Rydberg blockade on a line of 14, at detuning Δ = 1

14 atoms are numbered along a line, and first and second neighbours are blockaded. No such pair may be doubly excited. In units of half the Rabi frequency, H = −Σ σˣᵢ − Δk on the allowed configurations, where k counts excited atoms and Δ = 1. Bound the lowest energy E₀.

Bounds, including those on Hψ/ψ, ⟨k⟩ and the cliques' levels, are rounded outwards (lower ones down, upper ones up). Widths come from the printed bounds.

Keeping the blockade only inside the cliques {1,2,3}, {4,5,6}, {7,8,9}, {10,11,12}, {13,14} enlarges the space, which can only lower the energy. Each clique is then a superatom whose drive grows as √size, with lowest level −(1 + √(1 + 4×3))/2 > −2.303 and −(1 + √(1 + 4×2))/2 = −2, so E₀ ≥ −4×2.303 − 2 = −11.212.

Off-diagonal elements are ≤ 0, so E₀ ≥ min Hψ/ψ for any ψ > 0 (Barta). The N(k) configurations with k excitations leave at most F(k) atoms free to be excited. Take ψ = 0.8ᵏ. Then Hψ/ψ (last column) is lowest for an excited set that leaves the most free:
k | N | such a set | its free atoms | F | −k/0.8 − k − 0.8F ≥
0 | 1 | {} | {1…14} | 14 | −11.2
1 | 14 | {1} | {4…14} | 11 | −11.05
2 | 66 | {1,4} | {7…14} | 8 | −10.9
3 | 120 | {1,4,7} | {10…14} | 5 | −10.75
4 | 70 | {1,4,7,10} | {13,14} | 2 | −10.6
5 | 6 | {1,4,7,10,13} | {} | 0 | −11.25
So this ψ gives E₀ ≥ −11.25. From above, ψ = 0.75ᵏ weights the rows by N×0.5625ᵏ ≈ 1, 7.88, 20.9, 21.4, 7.01, 0.338. The unrounded weights give ⟨k⟩ ≥ 2.453, so E₀ ≤ −(1 + 2/0.75)⟨k⟩ ≤ −8.99.

Now let ψ be any function of k. Barta gives E₀ ≥ −10.81 if every ratio r(k) = ψ(k+1)/ψ(k) has F(k)r(k) ≤ 10.81 − k − k/r(k−1). Rounding each down:
  r(0) = 10.81/14 → 0.772
  r(1) = (10.81 − 1 − 1/0.772)/11 → 0.774
  r(2) = (10.81 − 2 − 2/0.774)/8 → 0.778
  r(3) = (10.81 − 3 − 3/0.778)/5 → 0.79
  r(4) = (10.81 − 4 − 4/0.79)/2 → 0.873
and finally 10.81 − 5 − 5/0.873 ≈ 0.083 ≥ 0. This is a tridiagonal eigenproblem with squared off-diagonals (k+1)F(k) = 14, 22, 24, 20, 10. Rayleigh's upper bound replaces F(k) by its mean (k+1)N(k+1)/N(k), giving 14, 2²×66/14 ≈ 18.9, 3²×120/66 ≈ 16.4, 4²×70/120 ≈ 9.33, 5²×6/70 ≈ 2.14.

Or each excited atom brings its own factor:
atoms | neighbours | factor | true occupation ≈
1, 14 | 1: {2,3} | 0.85 | 0.50
2, 13 | 2: {1,3,4} | 0.85 | 0.11
3, 12 | 3: {1,2,4,5} | 0.58 | 0.04
4, 11 | 4: {2,3,5,6} | 0.85 | 0.31
5, 10 | 5: {3,4,6,7} | 0.85 | 0.18
6, 9 | 6: {4,5,7,8} | 0.58 | 0.07
7, 8 | 7: {5,6,8,9} | 0.85 | 0.23
Of the 277 configurations, none is worse than the first of these three:
  {3,6,9,12} excited, none free: −4 − 4/0.58 ≥ −10.897
  {1,4,7,10,13} excited, none free: −5 − 5/0.85 ≥ −10.883
  {1,4,7,10,14} excited, none free: −5 − 5/0.85 ≥ −10.883
So E₀ ≥ −10.897, against −11.25 with one factor.

Barta's and Rayleigh's bounds, each optimized separately, with parameters counted after symmetry and widths relative to the 4.334 that driving provably gains below −5:
  ψ(k), from the two tridiagonal eigenvalues (5 parameters): [−10.8012, −9.0356], 41%
  a factor per excited atom (7 parameters): [−10.8618, −9.2436], 37%
  × a function of k (11 parameters): [−10.3187, −9.2633], 24%
  × a factor per free atom (17 parameters): [−9.5644, −9.3245], 5.5%
  × pair factors at distance 2 in the blockade graph (22 parameters): [−9.4290, −9.3277], 2.3%
  eigenvector (all 277 configurations): [−9.3341, −9.3340]

Elsewhere ψ(k) gives [−3.02, −2.85] at Δ = −4, [−8.10, −6.88] at Δ = 0, [−14.19, −11.99] at Δ = 2 and [−100.50, −100.10] at Δ = 20. For large Δ the ends approach −5Δ − 10/Δ and −5Δ − 2.14/Δ.